Moment bounds for a ligand-centred triangle of three spin-1 ions

The cluster has eight orbitals and 10 electrons, with model parameters in eV:
- ions A, B and C: orbitals d₁ and d₂ at ε = 0; U = 3, J = 0.5
- ligand L: orbitals x and y at ε = 0; no interaction
Each atom has Σ εᵢnᵢ + U Σ nᵢ↑nᵢ↓, plus Kanamori's (U − 5J/2)nᵢnⱼ − 2J Sᵢ·Sⱼ + J(c†ᵢ↑c†ᵢ↓cⱼ↓cⱼ↑ + h.c.) for each pair of its orbitals. The hopping −t Σσ (c†ᵢσ cⱼσ + h.c.) has t = 0.6 for A(d₁)–L(x); t = −0.3 for B(d₁)–L(x) and C(d₁)–L(x); t = 0.52 for B(d₁)–L(y); t = −0.52 for C(d₁)–L(y).

E(S) is this finite model's lowest energy with total spin S, measured from 4.5 eV, the rounded minimum without hopping. Do high-degree operators on single atoms or bilinears between atoms give the better lower bound?

Bounds are rounded outwards (lower ones down, upper ones up). Gaps and percentages come from the printed numbers, and those marked ≤ are rounded up.

Writing n(s) for n electrons with spin s, the interacting atoms have these lowest energies at and near their fillings:
- A, B and C: 1(1/2) at 0; 2(0) at 2.5; 2(1) at 1.5; 3(1/2) at 6.5

Without hopping, a lowest state has 2(1) on A, 2(1) on B, 2(1) on C and 4(0) on L, at 1.5 + 1.5 + 1.5. With it, numerical eigenvectors give E(0) ≤ −0.21533, E(1) ≤ −0.21473, E(2) ≤ −0.21351 and E(3) ≤ −0.2116. For certified lower bounds we minimize ⟨H⟩ over symmetric moments that make ⟨X†Y⟩ positive semidefinite for X and Y in one list for the whole cluster, in a state annihilated by Σnᵢ − 10, by the total Sᶻ − S and S⁺, and by operators that lead to an impossible sector. The list always has 1, c, c† and the bilinears within each atom.

One route adds the bilinears between atoms, which gives the D, Q and G conditions. The other makes each interacting atom's density matrix positive, and adds the spin-½ parts of its cubic operators c†cc and quintic ones c†c†ccc, with adjoints, in which just one orbital, a hopping one, appears an odd number of times. For example, with A's orbitals numbered in order, the commutator of c₁↑ with that atom's energy is 3n₁↓c₁↑ + 1.5n₂↑c₁↑ + 2n₂↓c₁↑ − 0.5S⁻₂c₁↓ + 0.5c†₁↓c₂↓c₂↑. Spin dressing adds Sᶻc↑ + S⁻c↓, with an ion's spin and another atom's hopping electron.

constraints | moments for each S | seconds | E(0) ≥ | E(1) ≥ | E(2) ≥ | gap/|E(0)|
atomic density matrices | 139, 279, 279 | 0.4 | −0.325 | −0.325 | −0.2707 | 51%
those + cubic | 235, 471, 471 | 1.1 | −0.2189 | −0.2187 | −0.2174 | 1.7%
those + cubic + quintic | 427, 855, 855 | 2.5 | −0.2189 | −0.2186 | −0.2170 | 1.7%
DQG | 340, 822, 822 | 2.6 | −0.21590 | −0.21510 | −0.21352 | 0.26%
DQG + atomic density matrices | 349, 837, 837 | 4.4 | −0.21590 | −0.21510 | −0.21352 | 0.26%
both routes | 589, 1317, 1317 | 9.4 | −0.21589 | −0.21509 | −0.21352 | 0.26%
both + spin dressing | 847, 1863, 1863 | 22 | −0.21538 | −0.21478 | −0.21352 | 0.023%

For the singlet, which hopping takes down to −0.215 eV, the atomic route leaves 6.3 times the gap that DQG does. The trial states put the triplet 0.6 meV above the singlet, and the table proves at least 0.55 meV. These are some uncertified optimal moments for S = 0, each rounded on its own, where a hop is Σσ (c†c + h.c.).

mean of | first row | with cubic | DQG | last row | trial state, symmetrized
electrons in A(d₁) | 1.000 | 1.015 | 1.014 | 1.014 | 1.014
electrons in A(d₂) | 1.022 | 1.000 | 1.000 | 1.000 | 1.000
electrons in B(d₁) | 1.000 | 1.015 | 1.014 | 1.014 | 1.014
electrons in B(d₂) | 1.022 | 1.000 | 1.000 | 1.000 | 1.000
electrons in C(d₁) | 1.000 | 1.015 | 1.014 | 1.014 | 1.014
electrons in C(d₂) | 1.022 | 1.000 | 1.000 | 1.000 | 1.000
electrons in L(x) | 1.968 | 1.978 | 1.979 | 1.979 | 1.979
electrons in L(y) | 1.968 | 1.978 | 1.979 | 1.979 | 1.979
spin squared on A | 1.973 | 1.981 | 1.982 | 1.982 | 1.982
spin squared on B | 1.973 | 1.981 | 1.981 | 1.982 | 1.982
spin squared on C | 1.973 | 1.981 | 1.981 | 1.982 | 1.982
hop A(d₁)–L(x) | 0.360 | 0.246 | 0.239 | 0.238 | 0.238
hop B(d₁)–L(x) | −0.179 | −0.123 | −0.120 | −0.119 | −0.119
hop B(d₁)–L(y) | 0.312 | 0.213 | 0.208 | 0.207 | 0.206
hop C(d₁)–L(x) | −0.179 | −0.123 | −0.120 | −0.119 | −0.119
spin product of A and B | −0.983 | −0.988 | −0.986 | −0.986 | −0.986

Scaling every hopping changes the comparison as follows.

S | factor | E(S) ≤ | with cubic | gap | DQG | gap
0 | 0.25 | −0.013506 | −0.013524 | 0.13% | −0.013510 | ≤0.03%
0 | 0.5 | −0.053985 | −0.05424 | 0.47% | −0.054022 | 0.069%
0 | 2 | −0.8533 | −0.9018 | 5.7% | −0.8614 | 0.95%
0 | 4 | −3.3950 | −3.855 | 14% | −3.600 | 6.0%
1 | 0.25 | −0.013504 | −0.013522 | 0.13% | −0.013506 | ≤0.02%
1 | 0.5 | −0.053946 | −0.05421 | 0.49% | −0.053970 | 0.044%
1 | 2 | −0.8450 | −0.8980 | 6.3% | −0.8507 | 0.67%
1 | 4 | −3.3291 | −3.814 | 15% | −3.517 | 5.6%
2 | 0.25 | −0.013499 | −0.013517 | 0.13% | −0.013500 | ≤0.01%
2 | 0.5 | −0.053868 | −0.05414 | 0.50% | −0.053870 | ≤0.01%
2 | 2 | −0.82810 | −0.8786 | 6.1% | −0.82811 | ≤0.01%
2 | 4 | −3.12892 | −3.509 | 12% | −3.12900 | ≤0.01%